Is there a gap in the truncated ν = 1/3 Haldane pseudopotential on a thin cylinder?

Spinless fermions fill an infinite row of Landau orbitals, at any filling, with H = Σ(nᵢnᵢ₊₂ + κqᵢ†qᵢ), qᵢ = cᵢ₊₁cᵢ₊₂ − λcᵢcᵢ₊₃, κ = 1 and λ = 1/2. Each nᵢnᵢ₊₂ is shared equally by the two four-site terms that contain it. In occupation numbers H = Σhᵢ, where hᵢ acts on 4 consecutive sites as (5/4)P₁ + (1/2)P₂ + (3/2)P₃ + (3/4)P₄ + (9/4)P₅, with orthogonal projectors on
P₁: 2|0110⟩ − |1001⟩
P₂: the span of |0101⟩, |1010⟩
P₃: the span of |0111⟩, |1110⟩
P₄: the span of |1011⟩, |1101⟩
P₅: |1111⟩
Bound Δ, the infimum of the positive spectrum over all finite defects and domain walls between zero-energy states.

All bounds are rounded outwards (lower ones down, upper ones up). The percentage width comes from the printed bounds, as does the percentage after “at least”, which is rounded down.

The moves conserve the count N(1). Up to period 3, the repeating pattern on which no term acts is 0.

Upper bounds. H maps a finite defect in such patterns only to other shapes and positions of it, and any positive level among these is at least Δ. A search of hundreds of defects for low levels gave these examples:
- …000 11 000… and …000 1001 000… form a closed class, which stays in place. On it 4H = [[4,−2], [−2,1]]. Here there is 1 zero mode, and the next level is 5/4.
- …000 1011 000…, …000 11001 000… and …000 100101 000… form a closed class, which stays in place. On it 4H = [[9,−2,0], [−2,5,−2], [0,−2,5]]. Here the lowest level is at most 0.6650, a root of 64x³ − 304x² + 428x − 169.
- …000 1100011 000…, …000 10010011 000…, …000 11001001 000…, …000 10001101 000…, …000 10110001 000… and …000 100101001 000… form a closed class, which stays in place. On it 4H = [[8,−2,−2,0,0,0], [−2,6,0,−2,0,−2], [−2,0,6,0,−2,−2], [0,−2,0,9,0,0], [0,0,−2,0,9,0], [0,−2,−2,0,0,6]]. Here the lowest level is at most 0.513133, a root of 16x⁴ − 116x³ + 292x² − 291x + 87.

On 5 sites, h₁+h₂ splits the strings on which it acts into connected classes:
00101 (and 1 more with this spectrum): 1/2
00110 01001 (and 1 more with this spectrum): [[4,−2], [−2,1]]/4, eigenvalues 0, 5/4
00111 (and 2 more with this spectrum): 3/2
01010 (and 1 more with this spectrum): 1
01011 (and 1 more with this spectrum): 5/4
01101 10011 (and 1 more with this spectrum): [[7,−2], [−2,1]]/4, characteristic polynomial 16x² − 32x + 3, eigenvalues (4 − √13)/4, (4 + √13)/4
01110: 3
01111 (and 1 more with this spectrum): 15/4
10111 (and 1 more with this spectrum): 9/4
11111: 9/2

On 7 sites, h₁+h₂+h₃+h₄ has these lowest classes:
0000101 (and 3 more with this spectrum): 1/2
0000110 0001001 (and 3 more with this spectrum): [[4,−2], [−2,1]]/4, eigenvalues 0, 5/4
0001010 (and 2 more with this spectrum): 1
0001101 0010011 (and 1 more with this spectrum): [[7,−2], [−2,1]]/4, characteristic polynomial 16x² − 32x + 3, eigenvalues (4 − √13)/4, (4 + √13)/4
0010110 0011001 0100101 (and 1 more with this spectrum): [[9,−2,0], [−2,5,−2], [0,−2,3]]/4, characteristic polynomial 64x³ − 272x² + 316x − 87, eigenvalues 0.400, 1.37, 2.48
0011010 0100110 0101001 (and 1 more with this spectrum): [[9,−2,0], [−2,5,−2], [0,−2,5]]/4, characteristic polynomial 64x³ − 304x² + 428x − 169, eigenvalues 0.665, 1.59, 2.49
0101101 0110011 1001011 (and 1 more with this spectrum): [[12,−2,0], [−2,5,−2], [0,−2,6]]/4, characteristic polynomial 8x³ − 46x² + 77x − 36, eigenvalues 0.787, 1.82, 3.14
0110001 1000110 1001001: [[2,0,−1], [0,2,−1], [−1,−1,1]]/2, eigenvalues 0, 1, 3/2
0110101 1001101 1010011 (and 1 more with this spectrum): [[11,−2,0], [−2,8,−2], [0,−2,3]]/4, characteristic polynomial 16x³ − 88x² + 137x − 52, eigenvalues 0.561, 1.92, 3.02

A short certificate, checked exactly, is M = 0.14{h₁,h₂} + 0.36{h₂,h₃} + 0.36{h₃,h₄} + 0.14{h₄,h₅} + 0.55{h₁,h₃} − 0.13{h₂,h₄} + 0.58{h₃,h₅} + 0.5{h₁,h₄} + 0.5{h₂,h₅} + {h₁,h₅} + ΣᵢΣ_P aᵢ(P) g(P) Pᵢ ≥ 0, where h = Σg(P) P:
projector | g | a₁, a₂, a₃, a₄, a₅ | g − Σa
P₁ | 5/4 | 0.23, 0.2, 0.07, 0.21, 0.25 | 0.29
P₂ | 1/2 | 0.11, −0.08, 0.14, −0.08, 0.12 | 0.29
P₃ | 3/2 | 1, −0.6, 0.2, −0.6, 1.21 | 0.29
P₄ | 3/4 | 0.11, 0.3, −0.4, 0.3, 0.15 | 0.29
P₅ | 9/4 | 2.6, −1.8, 0.4, −1.8, 2.56 | 0.29
The anticommutators have total weight 1 at each distance up to 4, as in H², and farther terms commute and have products ≥ 0. So the translates of M add up to at most H² − 0.29H, and Δ ≥ 0.29.

Lower bounds. Let εₘ be the least nonzero level of m consecutive terms with open ends. Terms more than 3 apart commute, so their products are ≥ 0, and ‖h‖ ≤ 9/4. Squaring the block and adding its translates, as Knabe did, then gives Δ ≥ (mεₘ − 3² × 9/4)/(m − 3), which no length below makes positive. More flexibly, a semidefinite program makes Σᵢⱼhᵢhⱼ/(m − |i − j|) − γΣhᵢ/m + Y⊗1 − 1⊗Y ≥ 0 on the block, where Y acts on the excited states of m − 1 terms, within each class of strings that they connect. Over all translates Y cancels and only distant products are missing, so H² ≥ γH and Δ ≥ γ.
m | largest matrix | εₘ ≥ | in the class of | unknowns in Y | γ | seconds
4 | 3 | 0.0986 | 0001101 | 58 | 0.270 | 0.2
5 | 6 | 0.0789 | 01100011 | 138 | 0.409 | 0.5
6 | 6 | 0.0789 | 001100011 | 327 | 0.482 | 1
7 | 10 | 0.0789 | 0001100011 | 760 | 0.497 | 3
8 | 10 | 0.0789 | 00001100011 | 1756 | 0.513132 | 7
9 | 20 | 0.0789 | 000001100011 | – | not run | 1

What mattered at m = 8. Each version of that inequality is limited by a worst block state (uncertified), whose products at distance 0, 1, … add up to about the best γ, in units of its energy. With Y = 0 it has 28, 20, ≈0, 2, 2, ≈0, 20, 28% of its energy on successive terms (averaged over degenerate states), whereas Y forces equal shares.
version | % of its energy in the leading parts of h | products by distance | γ
Y = 0 | P₄: 57, P₁: 43 | 0.964, −0.937, ≈0, −0.095, ≈0, ≈0, ≈0, ≈0 | none
no products beyond distance 3 | P₂: 56, P₁: 34, P₄: 10 | 0.778, 0.225, −0.259, −0.376 | 0.368
full | P₂: 59, P₁: 34, P₄: 7 | 0.772, 0.243, −0.221, −0.287, ≈0, 0.006, ≈0, ≈0 | 0.513132

So 0.513132 ≤ Δ ≤ 0.513133, a width of under 0.001% of the upper bound. The level ε₉ ≤ 0.0790, with 31, 18, ≈0, ≈0, 2, ≈0, ≈0, 18, 31% of its energy on successive terms (averaged over its degenerate states), lies at least 84% below Δ: the ends put it inside the bulk gap.